Anisotropic two-mode Rabi model with a Stark term and a cross-Kerr term: second level of a sector

A doublet (σz = ±1, σ₊ = σ₋† = |↑⟩⟨↓|) couples to untruncated oscillators a and b. In units of a's quantum,
H = a†a + 0.5b†b + 2.5σz − 0.25σz a†a + 0.25a†a b†b + 0.25(abσ₊ + a†b†σ₋) + 0.3(a†b†σ₊ + abσ₋).
Enclose the second-lowest eigenvalue E among the states that H connects to |0,1,↓⟩ (no quanta in a, one in b).

Bounds are rounded outwards (lower ones down, upper ones up). Gaps and percentage errors come from the printed numbers.

abσ₊ annihilates |0,1,↓⟩, and a†b†σ₊ and a†b†σ₋ alternately generate |0,1,↓⟩, |1,2,↑⟩, |2,3,↓⟩, |3,4,↑⟩, |4,5,↓⟩, …. In this chain d(n) = ⟨n|H|n⟩ and β(n) = ⟨n−1|H|n⟩², counting sites from 0.
|2j,2j+1,↓⟩: d(2j) = 2j + 0.5(2j+1) − 2.5 + 0.25(2j) + 0.25(2j)(2j+1) = j² + 4j − 2, β(2j) = 0.0625(2j+1)(2j).
|2j+1,2j+2,↑⟩: d(2j+1) = (2j+1) + 0.5(2j+2) + 2.5 − 0.25(2j+1) + 0.25(2j+1)(2j+2) = j² + 4j + 4.75, β(2j+1) = 0.09(2j+2)(2j+1).
Thus d = −2, 4.75, 3, 9.75, 10, 16.75, 19, 25.75, … and β = 0, 0.18, 0.375, 1.08, 1.25, 2.7, 2.625, 5.04, ….

For any weight q > 0, a link can lower the energy by at most qψ(n)² + (β/q)ψ(n−1)², by a completed square. So H ≥ diag R, with R(n) = d(n) − q(n) − β(n+1)/q(n+1) and q(0) = 0. For the tail, q(2j) = 1.25(2j+1) and q(2j+1) = 1.25(2j+2) give, for n ≥ 1,
R(2j) = j² + 4j − 2 − 1.25(2j+1) − 0.072(2j+1) = j² + 1.356j − 3.322,
R(2j+1) = j² + 4j + 4.75 − 1.25(2j+2) − 0.05(2j+2) = j² + 1.4j + 2.15.
Beyond site 4, R(n) ≥ R(5) = 8.95 ≥ x = 2.666, so there the pivots of H − x, eliminated inwards by p(n) = d(n) − x − β(n+1)/p(n+1), are at least q(n). From q(5) = 7.5, rounding down:
p(4): 7.334 − 2.7/7.5 → 6.974
p(3): 7.084 − 1.25/6.974 → 6.904
p(2): 0.334 − 1.08/6.904 → 0.177
p(1): 2.084 − 0.375/0.177 → −0.035
p(0): −4.666 + 0.18/0.035 → 0.476
With one negative pivot, Sylvester's law of inertia allows at most one level below x, so E ≥ 2.666.

Cutting the chain after site 4 can only raise each level (Ritz). At x = 2.668, rounding up:
p(4): 7.332 → 7.332
p(3): 7.082 − 1.25/7.332 → 6.912
p(2): 0.332 − 1.08/6.912 → 0.176
p(1): 2.082 − 0.375/0.176 → −0.048
p(0): −4.668 + 0.18/0.048 → −0.918
Two are negative, so E < 2.668.

Likewise, with more digits and enough sites to converge, for levels 1 to 3:
level | uncoupled | lower | upper
1 | −2 | −2.0269 | −2.0268
2 | 3 | 2.6669 | 2.6670
3 | 4.75 | 4.9475 | 4.9476
Levels 2 and 3 stay at least 2.28 apart.

Levels 1 to 3 have the mean spacing D ≈ 3.49. Each row is a separate certificate, whose pivots keep more digits than the worked ones.
last site kept | lower (pivots) | upper (chain cut there) | gap/D | time
1 | −0.97 (tail) | 4.78 | 1.6 | 3 ms
2 | 2.61 | 2.82 | 0.060 | 3 ms
3 | 2.6663 | 2.6705 | 0.0012 | 3 ms
4 | 2.66682 | 2.66701 | 5.4e-5 | 3 ms
5 | 2.6669099 | 2.6669121 | 6.3e-7 | 3 ms
6 | 2.666910927 | 2.666910963 | 1.0e-8 | 3 ms
(tail): set by the least R further out.

The uncertified eigenvector's largest weights are 90.3% on |2,3,↓⟩, 7.5% on |1,2,↑⟩ and 2.0% on |3,4,↑⟩, with ⟨a†a⟩ ≈ 1.94, ⟨b†b⟩ ≈ 2.94 and ⟨σz⟩ ≈ −0.809. Second-order perturbation theory about site 2 gives 3 − 0.375/1.75 − 1.08/6.75 ≈ 2.626, which is too low by 1.2% of D.